Checking a proposed bound for the Ising model in a tilted field on an open chain of four sites

Each site has a spin ½ with Pauli matrices X, Y, Z, and a string is a product of these. A bound on the lowest eigenvalue E₀ is claimed by adding the numbered lines. Is the proof sound, and is the claim true?
  (a) H = −2Z₁Z₂ − 2Z₂Z₃ − 2Z₃Z₄ − 2X₁ − 3X₂ − 3X₃ − 2X₄ − Z₁ − Z₂ − Z₃ − Z₄
    (1) −2X₁ − Z₁ ≥ −√5, as these anticommute
    (2) −3X₂ − 2Z₁Z₂ ≥ −√13, as these anticommute
    (3) −Z₂ ≥ −1
    (4) −3X₃ − 2Z₂Z₃ ≥ −√13, as these anticommute
    (5) −Z₃ ≥ −1
    (6) −2X₄ − 2Z₃Z₄ ≥ −2√2, as these anticommute
    Claim: E₀ ≥ −2 − 2√2 − √5 − 2√13
  (b) H = −4Z₁Z₂ − 3Z₂Z₃ − 4Z₃Z₄ − X₁ − 5X₂ − 5X₃ − X₄ − Z₁ − Z₂ − Z₃ − Z₄
    (1) −X₁ − Z₁ ≥ −1, as when one string is ±1 the rest have mean 0
    (2) −5X₂ − 4Z₁Z₂ ≥ −5, as when one string is ±1 the rest have mean 0
    (3) −Z₂ ≥ −1
    (4) −5X₃ − 4Z₃Z₄ ≥ −5, as when one string is ±1 the rest have mean 0
    (5) −Z₃ ≥ −1
    (6) −3Z₂Z₃ ≥ −3
    (7) −X₄ − Z₄ ≥ −1, as when one string is ±1 the rest have mean 0
    Claim: E₀ ≥ −17
  (c) H = −Z₁Z₂ − Z₂Z₃ − Z₃Z₄ − 4X₁ − X₂ − X₃ − 4X₄ − Z₁ − Z₂ − Z₃ − Z₄
    (1) −4X₁ − Z₁ − Z₁Z₂ ≥ −3√2, as these anticommute
    (2) −X₂ − Z₂ ≥ −√2, as these anticommute
    (3) −X₃ − Z₃ ≥ −√2, as these anticommute
    (4) −Z₂Z₃ ≥ −1
    (5) −4X₄ − Z₄ ≥ −√17, as these anticommute
    (6) −Z₃Z₄ ≥ −1
    Claim: E₀ ≥ −2 − 5√2 − √17

Proved bounds are rounded outwards (lower ones down, upper ones up). Percentages come from the rounded numbers as printed.

(a) Line by line:
(1) (−2X₁ − Z₁)² = 5, so the minimum is −√5.
(2) (−3X₂ − 2Z₁Z₂)² = 13, so the minimum is −√13.
(3) (−Z₂)² = 1, so the minimum is −1.
(4) (−3X₃ − 2Z₂Z₃)² = 13, so the minimum is −√13.
(5) (−Z₃)² = 1, so the minimum is −1.
(6) (−2X₄ − 2Z₃Z₄)² = 8, so the minimum is −2√2.
The left sides add up to H − (−Z₄), not to H. With the missing term bounded by its size, the argument proves only E₀ ≥ −√5 − √13 − 1 − √13 − 1 − 2√2 − 1 = −3 − 2√2 − √5 − 2√13 ≥ −15.2756, against the claimed −2 − 2√2 − √5 − 2√13 ≈ −14.2756.

For an upper bound, take these blocks side by side (unnormalized, with Z = 1 on ↑):
  6|↑↑⟩ + 2|↑↓⟩ + 2|↓↑⟩ + |↓↓⟩ on sites 1 and 2, with ⟨X₁⟩ = ⟨X₂⟩ = 28/45, ⟨Z₁⟩ = ⟨Z₂⟩ = 7/9, ⟨Z₁Z₂⟩ = 29/45
  6|↑↑⟩ + 2|↑↓⟩ + 2|↓↑⟩ + |↓↓⟩ on sites 3 and 4, with ⟨X₃⟩ = ⟨X₄⟩ = 28/45, ⟨Z₃⟩ = ⟨Z₄⟩ = 7/9, ⟨Z₃Z₄⟩ = 29/45
A term's mean is the product of its parts' means in the blocks. This gives ⟨H⟩ = −2·(29/45) − 2·(7/9)·(7/9) − 2·(29/45) − 2·(28/45) − 3·(28/45) − 3·(28/45) − 2·(28/45) − 7/9 − 7/9 − 7/9 − 7/9 = −5314/405 ≤ −13.1209. That does not contradict the claim.

On any set of mutually anticommuting strings P, Σ⟨P⟩² ≤ 1, because the operator Σ⟨P⟩P has the mean Σ⟨P⟩² and squares to that same number. These inequalities can be added with weights. The weighted sets
  1 × {X₁, Z₁}
  1 × {X₂, Z₂}
  1 × {Z₁Z₂, X₁}
  1 × {Z₁Z₂, X₂}
  1 × {X₃, Z₃}
  1 × {Z₂Z₃, X₂}
  1 × {Z₂Z₃, X₃}
  1 × {X₄, Z₄}
  1 × {Z₃Z₄, X₃}
  1 × {Z₃Z₄, X₄}
add up to 2⟨Z₁Z₂⟩² + 2⟨Z₂Z₃⟩² + 2⟨Z₃Z₄⟩² + 2⟨X₁⟩² + 3⟨X₂⟩² + 3⟨X₃⟩² + 2⟨X₄⟩² + ⟨Z₁⟩² + ⟨Z₂⟩² + ⟨Z₃⟩² + ⟨Z₄⟩² ≤ 10. By Cauchy–Schwarz, with each squared coupling divided by its coefficient in that sum,
  ⟨H⟩² ≤ 10·(4/2 + 4/2 + 4/2 + 4/2 + 9/3 + 9/3 + 4/2 + 1 + 1 + 1 + 1) = 200,
so E₀ ≥ −10√2 ≥ −14.1422. The claim is true, though its proof was not sound.

Hence −14.1422 ≤ E₀ ≤ −13.1209, a gap of 7.8% of the trial energy's depth below the spectrum's mean (at 0). Numerically (uncertified) E₀ ≈ −13.1823, so the lower bound has 94% of the slack.

(b) Line by line:
(1) (−X₁ − Z₁)² = 2, so the minimum is −√2, not −1. It is reached where no one string is ±1.
(2) (−5X₂ − 4Z₁Z₂)² = 41, so the minimum is −√41, not −5. It is reached where no one string is ±1.
(3) (−Z₂)² = 1, so the minimum is −1.
(4) (−5X₃ − 4Z₃Z₄)² = 41, so the minimum is −√41, not −5. It is reached where no one string is ±1.
(5) (−Z₃)² = 1, so the minimum is −1.
(6) (−3Z₂Z₃)² = 9, so the minimum is −3.
(7) (−X₄ − Z₄)² = 2, so the minimum is −√2, not −1. It is reached where no one string is ±1.
The left sides add up to H. With lines (1), (2), (4) and (7) corrected, the argument proves only E₀ ≥ −√2 − √41 − 1 − √41 − 1 − 3 − √2 = −5 − 2√2 − 2√41 ≥ −20.6347, against the claimed −17.

For an upper bound, take these blocks side by side:
  7|↑↑⟩ + 2|↑↓⟩ + |↓↑⟩ + |↓↓⟩ on sites 1 and 2, with ⟨X₁⟩ = 18/55, ⟨Z₁⟩ = 51/55, ⟨X₂⟩ = 6/11, ⟨Z₂⟩ = ⟨Z₁Z₂⟩ = 9/11
  7|↑↑⟩ + |↑↓⟩ + 2|↓↑⟩ + |↓↓⟩ on sites 3 and 4, with ⟨X₃⟩ = 6/11, ⟨Z₃⟩ = ⟨Z₃Z₄⟩ = 9/11, ⟨X₄⟩ = 18/55, ⟨Z₄⟩ = 51/55
This gives ⟨H⟩ = −4·(9/11) − 3·(9/11)·(9/11) − 4·(9/11) − 18/55 − 5·(6/11) − 5·(6/11) − 18/55 − 51/55 − 9/11 − 9/11 − 51/55 ≤ −18.1537. That is below the claimed bound, so the claim is false.

Hence −20.6347 ≤ E₀ ≤ −18.1537, a gap of 14% of the trial energy's depth below the spectrum's mean (at 0). Numerically E₀ ≈ −18.2589, so the lower bound has 96% of the slack.

(c) Line by line:
(1) Z₁ and Z₁Z₂ commute, and leave the cross term 2(−Z₁)(−Z₁Z₂) = 2Z₂. The square is 18 + 2Z₂, so the minimum is −2√5, not −3√2.
(2) (−X₂ − Z₂)² = 2, so the minimum is −√2.
(3) (−X₃ − Z₃)² = 2, so the minimum is −√2.
(4) (−Z₂Z₃)² = 1, so the minimum is −1.
(5) (−4X₄ − Z₄)² = 17, so the minimum is −√17.
(6) (−Z₃Z₄)² = 1, so the minimum is −1.
The left sides add up to H. With line (1) corrected, the argument proves only E₀ ≥ −2√5 − √2 − √2 − 1 − √17 − 1 = −2 − 2√2 − 2√5 − √17 ≥ −13.4237, against the claimed −2 − 5√2 − √17 ≈ −13.1942.

For an upper bound, take these blocks side by side:
  5|↑↑⟩ + |↑↓⟩ + 3|↓↑⟩ + |↓↓⟩ on sites 1 and 2, with ⟨X₁⟩ = ⟨Z₂⟩ = 8/9, ⟨Z₁⟩ = ⟨X₂⟩ = ⟨Z₁Z₂⟩ = 4/9
  5|↑↑⟩ + 3|↑↓⟩ + |↓↑⟩ + |↓↓⟩ on sites 3 and 4, with ⟨X₃⟩ = ⟨Z₄⟩ = ⟨Z₃Z₄⟩ = 4/9, ⟨Z₃⟩ = ⟨X₄⟩ = 8/9
This gives ⟨H⟩ = −4/9 − (8/9)·(8/9) − 4/9 − 4·(8/9) − 4/9 − 4/9 − 4·(8/9) − 4/9 − 8/9 − 8/9 − 4/9 = −1000/81 ≤ −12.3456. That does not contradict the claim.

The weighted sets
  4 × {X₁, Z₁}
  2 × {X₂, Z₂}
  4 × {Z₁Z₂, X₁}
  2 × {X₃, Z₃}
  1 × {Z₂Z₃, X₂}
  1 × {Z₂Z₃, X₃}
  4 × {X₄, Z₄}
  4 × {Z₃Z₄, X₄}
add up to 4⟨Z₁Z₂⟩² + 2⟨Z₂Z₃⟩² + 4⟨Z₃Z₄⟩² + 8⟨X₁⟩² + 3⟨X₂⟩² + 3⟨X₃⟩² + 8⟨X₄⟩² + 4⟨Z₁⟩² + 2⟨Z₂⟩² + 2⟨Z₃⟩² + 4⟨Z₄⟩² ≤ 22. By Cauchy–Schwarz,
  ⟨H⟩² ≤ 22·(1/4 + 1/2 + 1/4 + 16/8 + 1/3 + 1/3 + 16/8 + 1/4 + 1/2 + 1/2 + 1/4) = 473/3,
so E₀ ≥ −12.5566. The claim is true, though its proof was not sound.

Hence −12.5566 ≤ E₀ ≤ −12.3456, a gap of 1.7% of the trial energy's depth below the spectrum's mean (at 0). Numerically E₀ ≈ −12.3702, so the lower bound has 88% of the slack.